Temple's bound with a proved gap for a 12-site piece of the triangular lattice in the Hubbard model

The sites, with one orbital each, lie on a triangular grid:

 1   2   3   4   5
   6   7   8   9
10  11
  12

The 21 nearest-neighbour bonds are 1–2–3–4–5, 6–7–8–9, 10–11–12, 1–6, 2–6, 2–7, 3–7, 3–8, 4–8, 4–9, 5–9, 6–10, 6–11, 7–11 and 10–12. The Hamiltonian is H = −t Σ hᵢⱼ + U Σ nᵢ↑nᵢ↓, where hᵢⱼ = Σσ (c†ᵢσ cⱼσ + h.c.) hops along a bond. Here t = 1 and U = 4, so energies are in units of t.

With five electrons and total spin 1/2, this finite lattice model has 8,580 multiplets, with energies E₀ ≤ E₁ ≤ …. We bound E₀ from both sides, using only products of the Hamiltonian with vectors.

Bounds are rounded outwards: lower ones (including Temple's ρ) down, and upper ones (the mean energies) up. Differences and percentages come from the printed numbers.

Temple's inequality says that a state with mean energy m and variance σ² gives E₀ ≥ m − σ²/(ρ − m), provided that m < ρ ≤ E₁. It follows from ⟨(H − E₀)(H − ρ)⟩ ≥ 0. A Ritz value for E₁ is an upper bound, so it can't serve as ρ. But the repulsion is positive, so no level Eⱼ falls as U grows, and at U = 0 all are known. The one-electron levels are −3.8693, −2.8382, −1.7548, −0.9107, 0.0936, 0.3500, 0.6796, 1, 1.4049, 1.6923, 2 and 2.1525. Listing their occupations from the lowest up, the free doublets begin:

level | occupations | energy
E₀ | 221 | −15.1698
E₁ | 2201 | −14.3257
E₂ | 212 | −14.0864
E₃ | 22001 | −13.3214
E₄–E₅ | 2111 | −13.2423

The free E₁ gives ρ = −14.326, but at U = 4 the best trial state has m = −13.7119837, which is above it. So start from E₃ ≥ −13.322 and raise U in steps, with the start and the steps planned from the numerical low spectrum up to the final U. Eⱼ ≥ x means that at most j levels lie below x, so finding i of them in a window under x leaves at most j − i below the window, there and at all larger U. Residuals verify each value to 10⁻⁴ (0.2 s in all, without the planning).

U | known | eigenvalues found below that | conclusion
1.7 | E₃ ≥ −13.322 | −13.3359 | E₂ ≥ −13.336
2.3 | E₂ ≥ −13.336 | −13.3637 | E₁ ≥ −13.364

So ρ = −13.364 is valid at U = 4, whereas such a chain from E₂ is estimated to end near −14.10. The trial states are Lanczos vectors grown from the free ground doublet, which has Σ⟨nᵢ↑nᵢ↓⟩ = 0.0080 + 0.0433 + 0.0404 + 0.0781 + 0.0164 + 0.0673 + 0.0470 + 0.0523 + 0.0459 + 0.0425 + 0.0608 + 0.0167 = 0.5187, and so m ≈ −15.1698 + 4×0.5187. The tridiagonal matrix begins with −13.10, −3.05, 1.91, −0.90, −1.78 on its diagonal and 2.44, 3.21, 7.13, 5.29 beside it. Lehmann's bound is Temple's for the vector of the same Krylov space that makes it highest. Widths are shares of the 0.618 that m gains in all.

Lanczos steps | m ≥ E₀ | σ² | ρ − m | Temple | width | Lehmann | width
0 | −13.094 | 5.95 | −0.270 | no bound | – | no bound | –
1 | −13.6555 | 0.517 | 0.2915 | −15.43 | 287% | −15.32 | 269%
2 | −13.690 | 0.121 | 0.326 | −14.07 | 61% | −13.99 | 49%
3 | −13.703 | 0.0384 | 0.339 | −13.82 | 19% | −13.784 | 13%
4 | −13.7078 | 0.0187 | 0.3438 | −13.763 | 8.9% | −13.740 | 5.2%
6 | −13.7105 | 0.00479 | 0.3465 | −13.725 | 2.3% | −13.7169 | 1.0%
8 | −13.71152 | 0.00222 | 0.34752 | −13.7180 | 1.0% | −13.7137 | 0.35%
10 | −13.711885 | 0.0004923 | 0.347885 | −13.7134 | 0.25% | −13.71249 | 0.098%
12 | −13.71196 | 0.000131 | 0.34796 | −13.71234 | 0.061% | −13.71213 | 0.028%
15 | −13.7119837 | 0.000013 | 0.3479837 | −13.712022 | 0.0062% | −13.712003 | 0.0031%

Taking E₀ ≈ −13.7119837, after two steps the upper bound is off by 0.022 and Temple's by 0.36. The inequality allows the admixed states to sit at ρ, 0.348 above E₀, while their typical excitation energy σ²/(m − E₀) is 0.121/0.022 ≈ 5.5. The numerical E₁ ≈ −12.893 in place of ρ would narrow Temple's last bracket by a factor of 2.35. Temple's last bound is −13.712022, and Lehmann's best gives −13.712003 ≤ E₀ ≤ −13.7119837. This doublet is nondegenerate, with the next at least 0.3479837 higher.